Bounds on BeLiH⁶⁺ (isosceles triangle with apex angle 120°, R = 1 bohr) carried over from other molecules

Two electrons move in the continuum around fixed nuclei: Be and H are each a distance R from Li, at an angle of 120°, where R = 1. In atomic units Ĥ = h₁ + h₂ + 1/r₁₂, with h = −∇²/2 − 4/r_Be − 3/r_Li − 1/r_H. Energies omit the nuclear repulsion, 3/1 + 12/1 + 4/1.732 ≈ 17.309. The point group is Cs, with Be at (0.57, 0, 0), Li at (−0.41, −0.19, 0) and H at (−1.06, 0.57, 0). How well do certified results for other charges and sizes bound the energy E of its lowest singlet and triplet, with no new integral?

Bounds are rounded outwards (lower ones down, upper ones up), with L/κ and its weighted sum rounded down and the cost of missing charge up. Percentages come from the printed numbers.

Let another molecule have the certified lower bound L, and fit on some of these centres when enlarged κ times. Scaling gives κT − ΣZ/r + 1/r₁₂ ≥ L/κ with its charges Z, where T is the kinetic energy. From a library of solved molecules of comparable charge and size, a linear program picks some, with weights w that use no more repulsion than Ĥ has (Σw ≤ 1), and leave a share t = 1 − Σwκ ≥ 0 of T. If charges totalling z are missing once w is rounded down, they and tT are bounded like a hydrogenic atom, which costs z²/t for singlets and 5z²/(8t) for triplets. Then E is at least Σ wL/κ less that cost. Each row names a molecule, its charges and the centres that it is put on, and κ is the first two centres' distance here over that in the molecule (rounded up if irrational).

singlets of diatomics | L | κ | Z at Be | Z at Li | Z at H | L/κ | w
Li₂⁴⁺ (3, 3) on Be, Li | −13.512 | 1/1.25 = 0.8 | 3 | 3 | 0 | −16.890 | 0.267
Li₂⁴⁺ (3, 3) on Be, H | −11.539 | 1.732051/2 ≈ 0.86603 | 3 | 0 | 3 | −13.325 | 0.032
Be₂⁶⁺ (4, 4) on Be, Li | −23.854 | 1/1 = 1 | 4 | 4 | 0 | −23.854 | 0.549
C₂¹⁰⁺ (6, 6) on Be, H | −44.857 | 1.732051/1.25 ≈ 1.38565 | 6 | 0 | 6 | −32.373 | 0.15
weighted sum |  | 0.99816046 | 3.993 | 2.997 | 0.996 | −22.8879 | 0.998

With z = 0.007 + 0.003 + 0.004 and t = 0.00183954, E ≥ −22.8879 − 0.1066 = −22.9945.

singlets of up to three centres | L | κ | Z at Be | Z at Li | Z at H | L/κ | w
LiHeH⁴⁺ (3, 2, 1) on Be, Li, H | −11.796 | 1/1.25 = 0.8 | 3 | 2 | 1 | −14.745 | 0.375
LiHe₂⁵⁺ (3, 2, 2) on Be, Li, H | −10.540 | 1/2 = 0.5 | 3 | 2 | 2 | −21.080 | 0.281
Be₂Li⁹⁺ (4, 3, 4) on Be, Li, H | −24.262 | 1/1.25 = 0.8 | 4 | 3 | 4 | −30.328 | 0.015
CB⁹⁺ (6, 5) on Be, Li | −51.191 | 1/0.6 = 5/3 | 6 | 5 | 0 | −30.715 | 0.328
weighted sum |  | 1199/1200 | 3.996 | 2.997 | 0.997 | −21.9823 | 0.999

With z = 0.004 + 0.003 + 0.003 and t = 1/1200, E ≥ −21.9823 − 0.1200 = −22.1023. From above, the library's best singlet trial function for this shape, that of LiHeH⁴⁺ (3, 2, 1) on Be, Li, H, with κ = 0.8, has T ≤ 6.749, 1/r₁₂ ≤ 1.348 and Σ1/r ≥ 4.787 at Be, 2.226 at Li and 1.075 at H, so E ≤ 6.749/0.8² + (1.348 − 4·4.787 − 3·2.226 − 1.075)/0.8 ≤ −21.395.

triplets of diatomics | L | κ | Z at Be | Z at Li | Z at H | L/κ | w
Li₂⁴⁺ (3, 3) on Be, Li | −12.860 | 1/1.25 = 0.8 | 3 | 3 | 0 | −16.075 | 0.336
Be₂⁶⁺ (4, 4) on Be, Li | −22.842 | 1/1 = 1 | 4 | 4 | 0 | −22.842 | 0.497
C₂¹⁰⁺ (6, 6) on Be, H | −44.837 | 1.732051/1.25 ≈ 1.38565 | 6 | 0 | 6 | −32.359 | 0.156
NC¹¹⁺ (7, 6) on Be, H | −54.574 | 1.732051/1 ≈ 1.73206 | 7 | 0 | 6 | −31.509 | 0.004
NC¹¹⁺ (7, 6) on H, Be | −54.574 | 1.732051/1 ≈ 1.73206 | 6 | 0 | 7 | −31.509 | 0.004
weighted sum |  | 0.99581788 | 3.984 | 2.996 | 0.988 | −22.0538 | 0.997

With z = 0.016 + 0.004 + 0.012 and t = 0.00418212, E ≥ −22.0538 − 0.1531 = −22.2069.

triplets of up to three centres | L | κ | Z at Be | Z at Li | Z at H | L/κ | w
Li₃⁷⁺ (3, 3, 3) on Be, Li, H | −15.716 | 1/1.5 = 2/3 | 3 | 3 | 3 | −23.574 | 1/6
Be₂Li⁹⁺ (4, 4, 3) on Be, Li, H | −30.391 | 1/0.8 = 1.25 | 4 | 4 | 3 | −24.313 | 1/12
BLiH⁷⁺ (5, 3, 1) on Be, Li, H | −27.031 | 1/0.8 = 1.25 | 5 | 3 | 1 | −21.625 | 0.25
LiHe³⁺ (3, 2) on Be, Li | −9.062 | 1/1.5 = 2/3 | 3 | 2 | 0 | −13.593 | 13/36
CB⁹⁺ (6, 5) on Be, Li | −46.157 | 1/0.6 = 5/3 | 6 | 5 | 0 | −27.695 | 5/36
weighted sum |  | 1 | 4 | 3 | 1 | −20.1165 | 1

No charge is missing, so E ≥ −20.1165. From above, the library's best triplet trial function for this shape, that of BLiH⁷⁺ (5, 3, 1) on Be, Li, H, with κ = 1.25, has T ≤ 19.521, 1/r₁₂ ≤ 1.207 and Σ1/r ≥ 6.396 at Be, 4.590 at Li and 2.003 at H, so E ≤ 19.521/1.25² + (1.207 − 4·6.396 − 3·4.590 − 2.003)/1.25 ≤ −19.626.

Solving this system directly shows the losses. In brackets is each bound's distance from the direct upper bound, relative to the ionization energy (the ion's ground energy, from a separate trial function, less this level's upper bound: −11.779 + 21.508 = 9.729 for ¹A′, −11.779 + 19.780 = 8.001 for ³A′):

spin | direct enclosure | direct, without electron repulsion | carried lower bounds | carried upper bound
singlet | [−21.508823, −21.508689] | −23.566 (21%) | −22.9945 (15%), −22.1023 (6.1%) | −21.395 (1.2%)
triplet | [−19.780242, −19.780138] | −20.783 (13%) | −22.2069 (30%), −20.1165 (4.2%) | −19.626 (1.9%)

The carried bounds alone put the triplet at least 1.2785 above the singlet.